Moment hierarchy for the spin-1/2 Heisenberg model on the rectangular lattice, J = (1, 0.5)

Spins 1/2 sit on the infinite rectangular lattice (a square lattice of coupled chains). Its 2D cell has one site (A), and A(1,0) is A shifted by (1,0) cells. Each cell's two bonds form two symmetry classes:
class 1, J₁ = 1: A–A(1,0) (making chains)
class 2, J₂ = 0.5: A–A(0,1) (making chains)
H = Σ J Sᵢ·Sⱼ counts each bond once, with ħ = 1. Bound the ground-state energy per site, e.

Bounds and proved ranges are rounded outwards (lower ends down, upper ends up), and a tiny safety margin can shift even round values. Gaps and percentages come from the printed numbers.

Let c₁, c₂ be the means of ⟨S·S⟩ over each class. Then e = c₁ + 0.5 c₂. Squares give a first bound. Their four-spin terms cancel by S×S = iS, and an unbonded pair is given its extreme S·S.
Let S be A's spin, and L₁ the sum over A(1,0), A(−1,0) and L₂ the sum over A(0,1), A(0,−1). For U = −2.3 S − 0.5 L₁ − 0.22 L₂ + iS×(L₁ + 0.43 L₂) and V = 1.15 + S·(L₁ + 0.43 L₂),
  0 ≤ U†·U + V² = 5.29 + 7.2 S·L₁ + 3.6049 S·L₂ + L₁² + 0.865 L₁·L₂ + 0.187075 L₂².
On average S·L₁ = 2c₁, S·L₂ = 2c₂, L₁² ≤ 2, L₁·L₂ ≤ 1 and L₂² ≤ 2, so 14.4 c₁ + 7.2098 c₂ ≥ −8.52915.
Multiplying by 5/72 gives e ≥ −0.59231 + R, with the remainder R = −0.00069 c₂ (rounded away from zero). Since c₂ ≤ 1/4, R ≥ −0.00018. So e ≥ −0.5925.

Any state bounds e from above. These repeat a unit along the given cell vectors, perhaps with commuting or disjoint gates on top, so that interval arithmetic can evaluate them on the infinite lattice.
optimized unit | repeated by | e ≤
two unentangled spins | (1,1) (1,−1) | −0.375 + 10⁻⁶
two spins with 4 commuting gates exp(−iθSᶻSᶻ), one a bond, in local axes | (1,1) (1,−1) | −0.4973
one 14-site cluster | (4,−2) (1,3) | −0.4838
one 14-site cluster joined by three 4-site gates | (4,−2) (1,3) | −0.5084

The matrix ⟨P†Q⟩ over any list of operators is positive semidefinite in every state. A ground state averaged over symmetries keeps its energy, so entries can be equated under translations and 4 point operations, and many vanish or coincide by spin symmetries and time reversal. Optimizing over the remaining entries, or moments, is a semidefinite program, whose dual certificate is verified in interval arithmetic. The list is centred on A, with 1 included, and reach is the sum of an operator's sites' distances from the centre, in bonds. For example, with A, A(1,0), A(0,1) as sites 0 to 2, the matrix's real part, summed over components, includes
P \ Q | S₀ | S₁ | S₂ | iS₀×S₁ | iS₀×S₂
S₀ | 3/4 | c₁ | c₂ | −c₁ | −c₂
S₁ | c₁ | 3/4 | ⟨S₁·S₂⟩ | c₁ | 0
S₂ | c₂ | ⟨S₁·S₂⟩ | 3/4 | 0 | c₂
iS₀×S₁ | −c₁ | c₁ | 0 | 3/8 − (1/2)c₁ | (1/2)⟨S₁·S₂⟩
iS₀×S₂ | −c₂ | 0 | c₂ | (1/2)⟨S₁·S₂⟩ | 3/8 − (1/2)c₂

rung | operators added (how many) | moments | e ≥ | relative gap to −0.5084 | uncertified c₁, c₂ | seconds
1 | Sᵢ to reach 1 (5) | 5 | −1.1251 | 121% | −0.750, −0.750 | <0.1
2 | Sᵢ to reach 6 (85) | 90 | −1.1251 | 121% | −0.750, −0.750 | <0.1
3 | Sᵢ·Sⱼ on bonds to reach 7 (64) | 183 | −0.7504 | 48% | −0.506, −0.488 | 0.1
4 | Sᵢ×Sⱼ on bonds to reach 7 (64) | 366 | −0.5516 | 8.5% | −0.427, −0.248 | 0.5
5 | rank-2 SᵢSⱼ on bonds to reach 7 (64) | 366 | −0.5516 | 8.5% | −0.427, −0.248 | 0.6
6 | products of spins two steps apart to reach 4 (138) | 991 | −0.5461 | 7.4% | −0.423, −0.246 | 2
7 | three-spin products to reach 3 (72) | 1391 | −0.5374 | 5.7% | −0.410, −0.255 | 4
8 | Sᵢ to reach 7 (113); Sᵢ·Sⱼ on bonds to reach 15 (256); Sᵢ×Sⱼ on bonds to reach 11 (144); rank-2 SᵢSⱼ on bonds to reach 15 (256); products of spins two steps apart to reach 8 (474); three-spin products to reach 5 (136) | 5238 | −0.5345 | 5.1% | −0.408, −0.253 | 140
Rank 2 is the symmetric traceless part of the tensor product, and pairs two steps apart get all three products. Three-spin products live on connected triples, as Sᵢ(Sⱼ·Sₖ) and Sᵢ·(Sⱼ×Sₖ). The levels of a two-arm star require 2c₁ ≥ −1, but rungs 1, 2 and 3 have −1.500, −1.500 and −1.012. Rung 4 has −0.854.

Starting from rung 7's −0.5374, each group of operators is either dropped or extended by one shell, and the extensions' gains were used to choose rung 8:
operators | e ≥ if dropped | next reach (how many) | moments | e ≥ if extended
Sᵢ | −0.5429 | 7 (113) | 1565 | −0.5373
Sᵢ·Sⱼ on bonds | −0.5375 | 9 (100) | 1500 | −0.5374
Sᵢ×Sⱼ on bonds | −0.5440 | 9 (100) | 1607 | −0.5369
rank-2 SᵢSⱼ on bonds | −0.5374 | 9 (100) | 1716 | −0.5374
products of spins two steps apart | −0.5406 | 6 (282) | 1901 | −0.5365
three-spin products | −0.5461 | 4 (88) | 1514 | −0.5373
Dropping three-spin products costs most, 0.0087 or 30% of that rung's gap. Of the extensions that were run, that of products of spins two steps apart gains most, 0.0009 or 3.1% of that rung's gap. Adding Sᵢ·Sⱼ on bonds gained 0.3747 at first, but only 0.0001 of that is lost by dropping them now.

Rung 8 raises the −0.5925 worked out above to −0.5345, with a separate certificate that isn't printed. So −0.5345 ≤ e ≤ −0.5084, which is 0.1334 to 0.1595 below the unentangled state's −0.375. Quantum Monte Carlo on 900 sites at temperature 1/40 gives an uncertified −0.5209 ± 0.0001, 52% of the way from the lower bound to the upper. Minimizing and maximizing a mean under rung 7 and e ≤ −0.5084 bounds it too.
symmetry-averaged mean | rung 8, uncertified | best trial state | proved range
c₁ | −0.408 | −0.398 | −0.450 to −0.327
c₂ | −0.253 | −0.221 | −0.362 to −0.118
S·S on A–A(1,1) (2 steps) | 0.184 | not run | 0.089 to 0.235
S·S on A–A(2,0) (2 steps) | 0.195 | not run | 0.087 to 0.242
S·S on A–A(2,1) (3 steps) | −0.164 | not run | −0.270 to −0.026
S·S on A–A(1,2) (3 steps) | −0.145 | not run | −0.269 to 0.102
S·S on A–A(2,2) (4 steps) | 0.143 | not run | not run

At other values of J₂, rung 7 and a state with commuting gates, its repeating unit and angles chosen afresh for each row, give these bounds, beside the rung's uncertified means:
J₂ | e ≥ | e ≤ | relative gap | c₁ | c₂ | S·S on A–A(1,1)
−0.1 | −0.4604 | −0.4180 | 10% | −0.45 | 0.11 | −0.11
0.1 | −0.4611 | −0.4186 | 10% | −0.45 | −0.12 | 0.11
0.3 | −0.4923 | −0.4535 | 8.6% | −0.43 | −0.19 | 0.16
0.7 | −0.5932 | −0.5493 | 8.0% | −0.38 | −0.30 | 0.20
0.9 | −0.6566 | −0.6080 | 8.0% | −0.36 | −0.33 | 0.21
1.3 | −0.7987 | −0.7397 | 8.0% | −0.31 | −0.37 | 0.20